Temple's bound for an excited level of H₅⁴⁺ as a piece of the body-centred cubic lattice

Nuclei 1–5, each of charge 1, are fixed at (0,0,0), (0,0,2), (1,1,1), (1,1,3) and (2,2,4), in units of 2.5/√3. An electron in ℝ³, at distances r₁, …, r₅ from them, has H = −½Δ − 1/r₁ − … − 1/r₅ in atomic units. We enclose the lowest level E that transforms like x−y under Cs, about the centroid, from a trial function's mean ⟨H⟩ and variance σ².

Bounds are rounded outwards (lower ones down, upper ones up), and gaps come from the printed numbers. Each basis's ⟨H⟩ and Eckart's numerator are rounded up, and ρ and Eckart's denominator down.

The point group is Cs, and no two sites are equivalent. The distances, which the sums use unrounded, are
site | to 1 | to 2 | to 3 | to 4 | to 5 | others' charge/distance, summed
1 | 0 | 2.89 | 2.5 | 4.79 | 7.07 | 1.10
2 | 2.89 | 0 | 2.5 | 2.5 | 5 | 1.35
3 | 2.5 | 2.5 | 0 | 2.89 | 4.79 | 1.36
4 | 4.79 | 2.5 | 2.89 | 0 | 2.5 | 1.36
5 | 7.07 | 5 | 4.79 | 2.5 | 0 | 0.950

All trial functions below have E's symmetry. If ρ is at most the next level of that symmetry, then ⟨(H−E)(H−ρ)⟩ ≥ 0, so E ≥ ⟨H⟩ − σ²/(ρ − ⟨H⟩) once ⟨H⟩ < ρ. Birman–Schwinger with N Sturmian shells on each of the 5 sites and a bounded tail certifies these floors under the first three such levels:
N | lowest | second | third | time
2 | −1.77 | −1.71 | −1.67 | 20 ms
4 | −1.30 | −1.10 | −0.966 | 20 ms
6 | −1.26 | −1.02 | −0.908 | 60 ms
8 | −1.26 | −1.01 | −0.901 | 0.2 s
12 | −1.253 | −1.008 | −0.8993 | 2.8 s
So take ρ = −1.01.

Now give each site Gaussians with exponents 0.01×2.5ʲ, j = 0–16 for p, 0–7 for d and 2–5 for f, and keep their combinations of that symmetry; the interval integrals take 8.7 s. Temple uses the Ritz vector, and Lehmann's bound is Temple's maximized over the basis, which grows in j or in angular momentum, whichever gives the smaller σ². The split is the percentage of σ² within 0.12 of a site, from 0.12 to 1.2, and beyond 1.2 (uncertified).
basis | size | ⟨H⟩ | σ² ≤ | split | Temple | Lehmann | its gap/(−E)
p, j≤4 | 25 | −1.2355 | 0.0245 | 1/39/60 | −1.345 | −1.330 | 7.5%
pd, j≤4 | 75 | −1.2503 | 0.0107 | 1/79/20 | −1.295 | −1.293 | 3.4%
pd, j≤6 | 105 | −1.25211 | 0.00184 | 8/48/44 | −1.2598 | −1.2595 | 0.59%
pdf, j≤6 | 165 | −1.25241 | 0.000992 | 15/77/8 | −1.2566 | −1.2565 | 0.33%
pdf, j≤8 | 185 | −1.252441 | 0.000139 | 34/21/45 | −1.25302 | −1.25299 | 0.044%
pdf, j≤11 | 200 | −1.252442 | 7.76×10⁻⁵ | 2/17/81 | −1.25277 | −1.25273 | 0.023%
pdf, j≤16 | 225 | −1.252442 | 7.68×10⁻⁵ | 1/17/82 | −1.25276 | −1.25272 | 0.022%
In the last row Temple's bound is 7.68×10⁻⁵/0.242 ≈ 0.00032 under ⟨H⟩, and beats the Sturmian floor −1.253.

Raising the top exponent from 2.4 to 15 divides σ² by 7.1 and lifts Temple's bound by 0.0036, while the unrounded ⟨H⟩ moves by 2×10⁻⁵.

Leaving out some of the 225 functions moves the two unrounded bounds as follows:
left out | ⟨H⟩ rises by | Lehmann falls by
j>8 | 2.1×10⁻⁷ | 0.00027
exponents up to 0.025 | 1.3×10⁻⁶ | 8.3×10⁻⁶
d | 0.0076 | 0.024
f | 0.00030 | 0.0032
those on {1} | 0.00071 | 0.00089
those on {2} | 0.0034 | 0.014
those on {3} | 0.0049 | 0.011
those on {4} | 0.0036 | 0.0039
those on {5} | 7.3×10⁻⁵ | 0.00030

The second level's floor from N = 2, −1.71, is under E itself and can't serve as ρ. With ρ = −1.1 from N = 4, Temple's last gap would be 0.00050 in place of 0.00032. Lehmann's method with two levels under ρ = −0.9 gives E ≥ −1.25264. Its floor for the second level of this symmetry, with the second Ritz value, puts that level in [−1.00750, −1.00711], which is [0.24494, 0.24553] above E. By Eckart's inequality, at most (⟨H⟩ − E)/(ρ − E) ≤ 0.00020/0.242 ≤ 0.00083 of the last Ritz vector's squared norm lies outside the true state. Altogether −1.25264 ≤ E ≤ −1.252442.